Barta's bound for the Heisenberg model on a 16-site fragment of the simple cubic lattice

For 16 spins 1/2, H = Σ Sᵢ·Sⱼ over 23 bonds: 1–2, 1–7, 2–3, 2–10, 3–11, 4–5, 4–7, 5–8, 6–7, 6–9, 6–14, 7–8, 7–10, 7–15, 8–11, 9–10, 9–12, 10–11, 10–13, 10–16, 12–13, 14–15, 15–16. Bound the lowest energy E with total Sᶻ = 0, and the step from E to the lowest energy with Sᶻ = 1.

Bounds are rounded outwards (lower ones down, upper ones up) unless marked “about”. Errors and the step's range come from the printed bounds.

Rotating the sublattice {1,3,4,6,8,10,12,15} by π about z (Marshall) makes every exchange element −1/2, so E ≥ min Hψ/ψ for any ψ > 0 on the 12,870 configurations with 8 spins down. By Lieb–Mattis the ground state has spin (8 − 8)/2 = 0, so E is its energy. If a counts antiparallel bonds, ψ = 1 has Hψ/ψ = 5.75 − a. As a is at most 23 and averages 23×2×8×8/(16×15) = 184/15, −17.25 ≤ E ≤ −6.516.

Take ψ = tᵃ with t = 1.23. Exchanging an antiparallel bond's spins adds −½t^(the change in a) to the diagonal energy. The worst configuration at each a:
a | configurations | down spins of the worst | Hψ/ψ
23 | 2 | {1,3,4,6,8,10,12,15} | −5.75 − ½(2t⁻² + 8t⁻³ + 2t⁻⁴ + 4t⁻⁶ + 6t⁻⁷ + t⁻¹⁰) ≥ −10.343
21 | 4 | {1,3,5,6,8,10,12,15} | −4.75 − ½(t² + 2t⁻² + 8t⁻³ + 2t⁻⁴ + 2t⁻⁵ + 2t⁻⁶ + 3t⁻⁷ + t⁻⁸) ≥ −9.846
20 | 16 | {2,3,4,6,8,10,12,15} | −4.25 − ½(t³ + t⁻¹ + 2t⁻² + 5t⁻³ + 5t⁻⁴ + 5t⁻⁵ + t⁻⁶) ≥ −9.717
19 | 46 | {2,4,6,8,10,11,12,15} | −3.75 − ½(2t + 2t⁻¹ + 4t⁻² + 6t⁻³ + 3t⁻⁴ + 2t⁻⁵) ≥ −9.738
18 | 108 | {2,5,6,7,10,11,12,15} | −3.25 − ½(4 + 8t⁻¹ + 4t⁻² + 2t⁻³) ≥ −10.362
17 | 226 | {2,3,5,6,7,10,12,15} | −2.75 − ½(3t + 2 + 5t⁻¹ + 5t⁻² + 2t⁻³) ≥ −9.818
16 | 528 | {2,4,6,7,10,11,12,15} | −2.25 − ½(t³ + 2t² + 3 + 7t⁻¹ + 2t⁻² + t⁻³) ≥ −9.969
15 | 1014 | {1,3,5,6,7,11,12,15} | −1.75 − ½(t⁴ + t³ + 3t + 3 + 4t⁻¹ + 2t⁻² + t⁻³) ≥ −9.726
14 | 1584 | {2,3,4,6,7,8,12,15} | −1.25 − ½(t⁶ + t³ + t² + 2t + 4 + 5t⁻¹) ≥ −9.931
13 | 2130 | {1,3,4,6,7,8,12,15} | −0.75 − ½(t¹⁰ + 2t + 4 + 6t⁻¹) ≥ −10.382
12 | 2384 | {1,3,6,7,8,11,12,15} | −0.25 − ½(t⁶ + t⁵ + t⁴ + t³ + 3t + 2 + 3t⁻¹) ≥ −9.529
11 | 2166 | {1,3,4,6,7,9,12,15} | 0.25 − ½(t⁶ + 2t⁵ + 2t² + 4t + 2t⁻¹) ≥ −9.083
10 | 1436 | {4,6…11,13} | 0.75 − ½(2t⁵ + 2t⁴ + 2t³ + 2t + 2) ≥ −8.446
9 | 778 | {1,4,6,7,8,12,14,15} | 1.25 − ½(t¹⁰ + 2t³ + 2t² + 2 + 2t⁻¹) ≥ −7.900
8 | 326 | {3,5,6,8,9,11,12,14} | 1.75 − ½(4t⁵ + 2t³ + 2t²) ≥ −7.255
7 | 108 | {1,4…9,12} | 2.25 − ½(t⁶ + 2t⁵ + t⁴ + 2t³ + t²) ≥ −6.059
6 | 8 | {2,3,6,9…13} | 2.75 − ½(t⁶ + 2t⁴ + 2t³ + t) ≥ −3.747
5 | 6 | {1,4…8,14,15} | 3.25 − ½(t¹⁰ + 2t⁴ + 2t³) ≥ −4.863
So E ≥ −10.382. Raising t worsens the row a = 13, and lowering it a = 18. Numerically, those values of a hold 6.1% and 9.2% of the true state's weight.

For comparison, H is the sum of the stars of 2, 3 and 6 bonds around {1,3,4,6,8,10,12,15}, with the minima −(2 + 2)/4, −(3 + 2)/4 and −(6 + 2)/4, so E ≥ −4×1 − 3×1.25 − 2 = −9.75.

The eigenvector certifies −8.69552 ≤ E ≤ −8.69551. Barta's and Rayleigh's bounds, each optimized, with parameters counted after symmetry and errors relative to that upper end:
  tᵃ (1 parameter): −10.365 (19%) and −8.181 (5.9%)
  a factor per bond (12 parameters, 0.1 s): −9.576 (10%) and −8.497 (2.3%)
  + pairs at distance 2 (32 parameters, 0.5 s): −9.186 (5.6%) and −8.621 (0.86%)
  + all pairs (56 parameters, 2 s): −9.059 (4.2%) and −8.650 (0.52%)
Rayleigh's best t is about 1.374, and at its unrounded value Barta's bound is about −18.3.

With 7 spins down, such functions give [−8.83, −8.321]. So by them alone the singlet–triplet gap lies between −8.83 + 8.65 = −0.18 and −8.321 + 9.059 = 0.738, which doesn't even show its sign. That sector's eigenvector certifies [−8.35745, −8.35744], and the two eigenvectors narrow the difference to [0.33806, 0.33808].